BN¹¹⁺ at a bond length of 0.6: a moment bootstrap for the energy, and which identities to add

An electron moves around two fixed nuclei on the z axis: A, of charge 7, at z = −0.3, and B, of charge 5, at z = 0.3. Its distances are a from A and b from B. E is the ground-state energy. In atomic units, without the constant Coulomb energy between A and B,
  H = −∇²/2 + V, with V = −7/a − 5/b.
A large variational calculation gives E ≈ −33.1704 (computed), and the continuum starts at 0. The task is to prove a lower bound without a basis set.

The configurations are |a − b| ≤ 0.6 ≤ a + b. Let c = (a² + b² − 0.36)/(2ab), the cosine of the angle between the directions to A and B. The lowest state is unique and has no nodes, so it is a function of a and b. With Δ = ∇²,
  |∇a|² = 1, |∇b|² = 1, ∇a·∇b = c, Δa = 2/a, Δb = 2/b.

Let ψ be the lowest state, ⟨X⟩ the mean of X with weight |ψ|², and g = ∇ ln ψ. For any function f, ⟨f(H − E)⟩ = 0, which after integrating by parts reads
  ⟨f|g|²/2 + f(V − E) − Δf/4⟩ = 0.
For any vector field Y, integrating by parts gives
  ⟨Y·g + div Y/2⟩ = 0,
where div(h∇v) = ∇h·∇v + hΔv. Here Y and ∇f must stay bounded near the charges, have no jumps, and grow at most like a power, so that no boundary term is left. The bootstrap keeps a few of these identities, forgets that they come from a wave function, and allows any probability distribution of the configuration and of g that satisfies them. The bound is the lowest energy of any allowed distribution. An identity that this distribution already satisfies can't improve it alone. One that it violates may not either, if other distributions tie with it. To prove a bound, add the identities with multipliers, so that f and Y become sums. Completing the square in g gives
  ⟨f(V − E) − Δf/4 + div Y/2 − |Y|²/(2f)⟩ ≤ 0, provided that f ≥ 0.
So if the function in these brackets is nowhere negative with E₀ in place of E, then (E − E₀)⟨f⟩ ≥ 0, and E ≥ E₀. “Proved” means that this was verified rigorously for all configurations by Bernstein subdivision. Proved bounds are rounded down, and the gaps and their percentages come from the bounds and E as printed. Limits are for ε → 0⁺, and a vanishing probability can still add to a mean that is large there. The distributions are rounded, so they meet even the kept identities only to within about 3% of their terms.

Each round scans a list of 21 simple identities for single additions, taking each f with its matching Y. It also looks for groups, by adding all the identities up to some degree and, if they gain, dropping the least useful in turn. It sets aside additions that gain too little, are numerically doubtful, or would bring more than 6 new identities or 17 in all. Of the rest it keeps the one with the largest estimate of ln(old gap/new gap)/(n + 1), even if another has a better bound. Here n is the number of identities added, and the gap is to the computed E. Any other additions shown are picked afterwards, and only if their bounds are worse and don't nearly tie. The tests on the distributions also come afterwards, and play no part in the choice.

Start with (1), (2) and (3):
  (1) f = 1: ⟨|g|²⟩/2 − 7⟨1/a⟩ − 5⟨1/b⟩ − E = 0.
  (2) Y = ∇a: ⟨∇a·g⟩ + ⟨1/a⟩ = 0.
  (3) Y = ∇b: ⟨∇b·g⟩ + ⟨1/b⟩ = 0.
With f = 1 and Y = 7∇a + 5∇b, E ≥ −72 is proved, which leaves a gap of 39 to the computed E.
The allowed distribution with the lowest energy is about this one (computed), which no wave function has:
  probability 1 at a = 0.2, b = 0.8 (on the axis, on the side of A), with g = −7∇a − 5∇b
  probability 11ε at a = 0.6 + ε, b = ε (at B), with g = −7∇a − 5∇b
  probability 7ε at a = ε, b = 0.6 + ε (at A), with g = −7∇a − 5∇b

Round 1. Some of the candidate identities, tested on this distribution with E = −72:
  (4) f = a²: ⟨a²|g|²⟩/2 − 3/2 − 5⟨a²/b⟩ − 7⟨a⟩ − E⟨a²⟩ = 0.
    Here the left side is 2.9 − 1.5 − 20.1 − 1.4 + 2.9 ≈ −17.2.
  (5) Y = a²∇a: ⟨a²∇a·g⟩ + 2⟨a⟩ = 0.
    Here the left side is −0.480 + 0.400 ≈ −0.080.
  (6) Y = a²∇b: ⟨a²∇b·g⟩ + ⟨a²/b⟩ + ⟨ac⟩ = 0.
    Here the left side is −0.48 + 4.01 + 0.20 ≈ 3.73.
  (7) f = b: ⟨b|g|²⟩/2 − ⟨1/b⟩/2 − 5 − 7⟨b/a⟩ − E⟨b⟩ = 0.
    Here the left side is 57.6 − 6.1 − 5.0 − 57.4 + 57.6 ≈ 46.7.
  (8) Y = b∇a: ⟨b∇a·g⟩ + ⟨b/a⟩ + ⟨c⟩/2 = 0.
    Here the left side is −9.60 + 8.20 + 0.50 ≈ −0.90.
  (9) Y = b∇b: ⟨b∇b·g⟩ + 3/2 = 0.
    Here the left side is −9.60 + 1.50 ≈ −8.10.
  (10) f = a: ⟨a|g|²⟩/2 − ⟨1/a⟩/2 − 7 − 5⟨a/b⟩ − E⟨a⟩ = 0.
    Here the left side is 14.4 − 6.0 − 7.0 − 34.3 + 14.4 ≈ −18.5.
  (11) Y = a∇a: ⟨a∇a·g⟩ + 3/2 = 0.
    Here the left side is −2.40 + 1.50 ≈ −0.90.
  (12) Y = a∇b: ⟨a∇b·g⟩ + ⟨a/b⟩ + ⟨c⟩/2 = 0.
    Here the left side is −2.40 + 6.85 + 0.50 ≈ 4.95.
Adding identities to those kept so far would give (computed):
  (4), (5) and (6): E ≥ −35
  (7), (8) and (9): E ≥ −36
  (10), (11) and (12): E ≥ −38
Keep (4), (5) and (6). Leaving one of them out would give, for example (computed):
  (4) and (6) alone: E ≥ −37
  (4) and (5) alone: no gain (meaning under about 1% of what is left to gain)
With f = 1 + 0.74a² and Y = (7.05 − 12a²)∇a + (0.29 + 17a²)∇b, E ≥ −35.3 is proved, which leaves a gap of 2.1.
The allowed distribution with the lowest energy is about this one (computed), which no wave function has:
  probability 0.596 at a = 0.143, b = 0.743 (on the axis, on the side of A), with g = −6.7∇a − 0.63∇b
  probability 0.35 at a = 0.145, b = 0.455 (between A and B, on the side of A), with g = −6.69∇a − 0.64∇b
  probability 0.032 at a = 1.22, b = 1.17 (on the side of B), with g = 5.14∇a − 12.2∇b
  probability 0.022 at a = 0.575, b = 0.025 (between A and B, on the side of B), with g = −2.48∇a − 4.75∇b

Round 2. Some of the candidate identities, tested on this distribution with E = −35.3:
  (7) as above.
    Here the left side is 16.0 − 1.2 − 5.0 − 29.6 + 22.6 ≈ 2.8.
  (8) as above.
    Here the left side is −4.42 + 4.23 + 0.13 ≈ −0.06.
  (11) as above.
    Here the left side is −1.12 + 1.50 ≈ 0.38.
  (10) as above.
    Here the left side is 4.53 − 3.32 − 7.00 − 3.83 + 6.62 ≈ −3.00.
  (12) as above.
    Here the left side is −0.647 + 0.766 + 0.126 ≈ 0.245.
  (13) Y = b²∇b: ⟨b²∇b·g⟩ + 2⟨b⟩ = 0.
    Here the left side is −2.31 + 1.28 ≈ −1.03.
  (9) as above.
    Here the left side is −2.57 + 1.50 ≈ −1.07.
Adding identities to those kept so far would give (computed):
  (11): E ≥ −34.99
  (10), (11) and (12): E ≥ −34.62
  (13): E ≥ −35.06
  (7), (8) and (9): E ≥ −34.03
  (7), (8) and (10): E ≥ −33.73
Keep (7), (8) and (10). Leaving one of them out would give, for example (computed):
  (7) and (8) alone: E ≥ −34.18
  (7) and (10) alone: E ≥ −34.16
With f = 1 − 0.3a + 2b + 1.29a² and Y = (6.25 + 15b − 7.5a²)∇a + (1.77 + 17.7a²)∇b, E ≥ −33.76 is proved, which leaves a gap of 0.59.
The allowed distribution with the lowest energy is about this one (computed), which no wave function has:
  probability 0.488 at a = 0.18, b = 0.78 (on the axis, on the side of A), with g = −6.95∇a − 0.92∇b
  probability 0.4 at a = 0.21, b = 0.39 (between A and B, on the side of A), with g = −6.63∇a − 1.4∇b
  probability 0.083 at a = 0.72, b = 0.24 (on the side of B), with g = −3.08∇a − 5.66∇b
  probability 0.029 at a = 0.52, b = 0.08 (between A and B, on the side of B), with g = −4.01∇a − 4.85∇b
  probability 1.6ε at a = ε, b = 0.6 + ε (at A), with g = −6.93∇a − 0.8∇b

Round 3. Some of the candidate identities, tested on this distribution with E = −33.76:
  (11) as above.
    Here the left side is −1.51 + 1.50 ≈ −0.01.
  (12) as above.
    Here the left side is −0.718 + 0.766 + 0.055 ≈ 0.103.
  (14) Y = ab∇b: ⟨ab∇b·g⟩ + 3⟨a⟩/2 + ⟨bc⟩/2 = 0.
    Here the left side is −0.478 + 0.370 + 0.117 ≈ 0.009.
  (15) Y = ab∇a: ⟨ab∇a·g⟩ + 3⟨b⟩/2 + ⟨ac⟩/2 = 0.
    Here the left side is −0.804 + 0.838 + 0.013 ≈ 0.047.
Adding identities to those kept so far would give (computed):
  (14): no gain
  (11), (12), (14) and (15): E ≥ −33.50
  (12): E ≥ −33.70
Keep (11), (12), (14) and (15). Leaving one of them out would give, for example (computed):
  (11), (12) and (14) alone: E ≥ −33.66
  (11), (12) and (15) alone: E ≥ −33.66
With f = 1 − 0.75a + 0.62b + 0.6a² and Y = (6.237 − 8a + 5b + 0.2a² + 4.7ab)∇a + (0.727 + 4.5a + 3.3a² − 5ab)∇b, E ≥ −33.51 is proved, which leaves a gap of 0.34.
One more round was tried, but did not end in a better proved bound.

With 13 identities, the gap is 0.87% of the first one, and 1.0% of the binding energy.